Finite-size gap criteria for a qutrit chain with a matrix-product ground state

On an infinite chain with the states |0⟩, |1⟩, |2⟩, Ω has amplitudes ⋯A(s₁)A(s₂)⋯, where
A(0) = [[1,1], [0,1]]
A(1) = [[1,0], [1,−1]]
A(2) = [[1,−1], [1,2]]
In H = Σhᵢ, each h projects 2 adjacent sites on the kernel of their density matrix in Ω. Bound the bulk gap Δ.

All bounds are rounded outwards (lower ones down, upper ones up). The percentage width comes from the printed bounds, as does the percentage after “at least”, which is rounded down.

The entries of A(s₁)A(s₂) give the 2-site states that occur in Ω:
(1,1): |00⟩ + 2|01⟩ + 2|02⟩ + |10⟩ + |11⟩ + |12⟩ + |20⟩
(1,2): 2|00⟩ − |01⟩ + |02⟩ + |10⟩ − |12⟩ + |21⟩ − 3|22⟩
(2,1): |01⟩ + |02⟩ + |10⟩ + |20⟩ + 3|21⟩ + 3|22⟩
(2,2): |00⟩ − |01⟩ + 2|02⟩ + |11⟩ − 3|12⟩ + 3|20⟩ − 2|21⟩ + 3|22⟩
They span 4 of 9 dimensions. Products of length 2 span all 2×2 matrices and 3 sites have exactly 4 zero-energy states. So on any longer stretch those differ only by their end indices, and Ω is the infinite chain's only one. The range of h is the orthogonal complement, spanned by these vectors:
|01⟩ + |02⟩ − |10⟩ − |11⟩ − |12⟩ − |20⟩
|00⟩ − |01⟩ + 2|10⟩ − |11⟩ + |12⟩ − |20⟩ − |21⟩ + |22⟩
2|00⟩ − |10⟩ + |11⟩ − 2|20⟩ + |22⟩
|00⟩ − |01⟩ − |10⟩ − 2|11⟩ + 2|12⟩ + 2|20⟩
2|00⟩ + 2|01⟩ − 3|02⟩ − |12⟩ + |20⟩

H² is H plus anticommutators, and only those of overlapping terms can be negative. Projectors obey {h₁,h₂} ≥ −c(h₁ + h₂), where c² is the largest eigenvalue x < 1 of h₁h₂. Its distinct blocks with such an x above 0:
On the 27 states connected to |000⟩ h₁ and h₂ have ranks 15 and 15; x = 0.509
So c ≤ 0.714: H² ≥ (1 − 2c)H has coefficient −0.428 and fails.

Finite-size criteria. Let εₘ be the least nonzero level of m consecutive terms. Here ε₅ ≥ 0.1945, so for weights wⱼ the translates of (Σwⱼhⱼ)² sum to at least ε₅(Σwⱼ)²H/5, by Cauchy–Schwarz. That sum counts the products of terms n apart with weight qₙ = Σwⱼwⱼ₊ₙ. Compared with q₁H², it lacks only products of commuting terms, which are ≥ 0, and h² = h bounds its excess.
Knabe's flat weights: w = (1, 1, 1, 1, 1), q = (5, 4, 3, 2, 1), so 4H² + H ≥ (5²/5)·0.1945H, which is empty unless ε₅ > 1/5.
Gosset and Mozgunov's j(m + 1 − j): w = (5, 8, 9, 8, 5), q = (259, 224, 154, 80, 25), so 224H² + 35H ≥ (35²/5)·0.1945H, and Δ ≥ 0.0564.

The transfer map E(X) = ΣA(s)XA(s)ᵀ is [[3,0,0,2], [2,2,−1,−1], [2,−1,2,−1], [2,1,1,6]] on X₁₁,X₁₂,X₂₁,X₂₂. From (x − 3)(x − 7)(x² − 3x + 4) = 0 its top eigenvalue is λ = 7, with left eigenvector L = [[4,1], [1,6]] and right R = diag(1, 2). The next in modulus is 3, so the correlation length is 1.18.

One site has density matrix [[28,−9,23], [−9,24,−10], [23,−10,60]]/112. A single mode Σₓe^(ikx)(Oₓ − ⟨O⟩)Ω is orthogonal to Ω, so Δ is at most its energy f/S, where f and S are the Fourier sums over all x of ⟨O₀†HOₓ⟩ and of the connected Cₓ = ⟨O₀†Oₓ⟩. Cₓ and S come from unrounded values:
O | ⟨O⟩ | C₀, C₁, C₂ | f | k | S | Δ ≤
|0⟩⟨0| | 1/4 | 3/16, 1/112, 33/5488 | 0.2626 − 0.04965 cos k | 0 | 397/1792 | 0.962
|0⟩⟨1| | −9/112 | 0.208, 31/12544, 0.0101 | 0.29718 − 0.071826 cos k | 0 | 0.23953 | 0.941
|0⟩⟨2| | 23/112 | 0.494, 0.0790, 0.0220 | 0.6787 + 0.01479 cos k | 0 | 0.7264 | 0.955
|1⟩⟨0| | −9/112 | 0.244, 31/12544, 0.0101 | 0.2510 − 0.1031 cos k | 0 | 0.2752 | 0.538
|1⟩⟨1| | 3/14 | 33/196, −5/196, −3/1372 | 0.184 − 0.0528 cos k | π/2 | 0.174 | 1.06
|1⟩⟨2| | −5/56 | 0.528, 235/3136, 0.0208 | 0.607 − 0.00659 cos k | 0 | 0.732 | 0.821
|2⟩⟨0| | 23/112 | 0.208, 0.0790, 0.0220 | 0.1247 − 0.008826 cos k | 0 | 0.4407 | 0.263
|2⟩⟨1| | −5/56 | 647/3136, 235/3136, 0.0208 | 0.1238 + 0.005653 cos k | 0 | 0.4101 | 0.316
|2⟩⟨2| | 15/28 | 195/784, −27/784, −9/784 | 0.2598 − 0.1118 cos k | π/3 | 0.2303 | 0.886
Optimizing a plane wave of one tensor B that replaces the A's on 1, 2, 3, 4, 5 sites (8, 24, 72, 216, 648 parameters, 2 s) gives Δ ≤ 0.190, 0.1774, 0.1761, 0.1759, 0.1759 at k = 0.

The lower bounds from each length follow, except Knabe's, which is never positive. A semidefinite program also finds a γ for which H² − γH splits into positive m-term pieces and positive distant products, so Δ ≥ γ.
m | largest matrix | εₘ ≥ | Gosset–Mozgunov | unknowns in the program | γ | seconds
2 | 27 | 0.2863 | none | 15 | fails (≈ −0.047) | 0.01
3 | 81 | 0.2269 | none | 276 | 0.154 | 0.1
4 | 243 | 0.2041 | 0.00488 | 3003 | 0.1731 | 9
5 | 729 | 0.1945 | 0.0564 | – | not run | 0.4

So 0.1731 ≤ Δ ≤ 0.1759, a width of 1.6% of the upper bound. The level ε₅ exceeds Δ by at least 10%.

Multiplying A(2) by t and rebuilding h gives these brackets, from γ on 3 terms and B on 4 sites:
t | correlation length | Δ
1/3 | 1.41 | 0.112 to 0.149
1/2 | 1.48 | 0.161 to 0.169
1 | 1.18 | 0.154 to 0.176
2 | 2.92 | 0 to 0.0149
3 | 5.72 | 0 to 0.00180